An electron around a charged core in a ring with a Robin wall: local-energy bounds

In effective atomic units, H = −½∇² − 1/r acts in the 2D continuum region 1 < r < 2, with ψ = 0 at r = 1 and ∂ψ/∂r = 0.25ψ at r = 2. States go as e^(imφ). Bound E, the lowest level with m = −2, from both sides. Levels are counted within that sector.

Bounds, including intermediate ones, are rounded outwards (lower ones down, upper ones up). Gaps and shortfalls come from the printed numbers.

Since −1/r ≥ −1, and the lowest level without it is at least 1.336, E ≥ 0.3360.

Put r = 1 + x and write the radial function as f(x). On 0 < x < 1,
  Hf = [−(1 + 2x + x²)f″ − (1 + x)f′ + (2 − 2x)f]/(2 + 4x + 2x²).
The boundary conditions are f(0) = 0 and f′(1) = (1/4)f(1). If f > 0 inside, E lies between the extremes of the local energy e = Hf/f (Barta). For e to stay finite, f needs f″(0) = −f′(0).

For f = a₀ + a₁x + a₂x² + a₃x³ that means a₀ = 0, a₁ + 2a₂ = 0 and a₀ − 3a₁ − 7a₂ − 11a₃ = 0, so f = 22x − 11x² + x³ = x(22 − 11x + x²). Then e = (82 − 37x + 15x² − 2x³)/(44 + 66x + 2x² − 18x³ + 2x⁴), which is least at x = 1 and greatest at x = 0, so 29/48 ≤ E ≤ 41/22.

Degree 5 allows:
  f = x(20 − 10x + 8x² − 9x³ + 3x⁴) = 20x − 10x² + 8x³ − 9x⁴ + 3x⁵,
  f′ = 20 − 20x + 24x² − 36x³ + 15x⁴,
  f″ = −20 + 48x − 108x² + 60x³,
  (2 + 4x + 2x²)·Hf = 32x − 32x² + 156x³ − 25x⁴ − 51x⁵ − 6x⁶,
  e = (32 − 32x + 156x² − 25x³ − 51x⁴ − 6x⁵)/(40 + 60x + 16x² − 6x³ − 14x⁴ − 6x⁵ + 6x⁶).
Expand both polynomials in x^j(1 − x)^(6 − j):
j | numerator | denominator | ratio
0 | 32 | 40 | 0.800
1 | 160 | 300 | 0.533
2 | 476 | 916 | 0.520
3 | 919 | 1458 | 0.630
4 | 970 | 1264 | 0.767
5 | 473 | 552 | 0.857
6 | 74 | 96 | 0.771
The denominators are positive, so f has no other zero and e is a weighted mean of the ratios. Rows 2 and 5, rounded outwards, prove 0.519 ≤ E ≤ 0.857. Subdivision sharpens that to 0.593 ≤ E ≤ 0.801, with e least near x = 0.26.

The next level in the sector is Δ ≈ 10.1 higher. Polynomials fitted to flatten e about a numerical solution's energy, checked exactly, give:
degree | lower | upper | gap/Δ | seconds
5 | 0.65 | 0.86 | 0.021 | 0.009
7 | 0.744 | 0.757 | 0.0013 | 0.01
9 | 0.74980 | 0.75043 | 6.2e-5 | 0.01
11 | 0.750090 | 0.750121 | 3.1e-6 | 0.02
14 | 0.75010491 | 0.75010520 | 2.9e-8 | 0.02

At E ≈ 0.7501 the eigenfunction's series begins x − 0.5x² + 0.417x³ − 0.792x⁴ + 0.981x⁵, and f/20 begins x − 0.5x² + 0.4x³ − 0.45x⁴ + 0.15x⁵. The printed f of degree 5 has ⟨r⟩ ≈ 1.732, against 1.730 for the eigenfunction (both uncertified). Its bounds are 0.021 Δ apart, while its mean energy is only 3.4e-5 Δ above E (from unrounded values). The comparison bound falls short of the best upper bound by 0.041 Δ (potential's minimum).

Local-energy bounds on the same level as the outer wall moves:
outer wall's r | lower | upper
1.7 | 1.859 | 1.860
1.9 | 0.998 | 0.999
2 | 0.750 | 0.751
2.3 | 0.323 | 0.324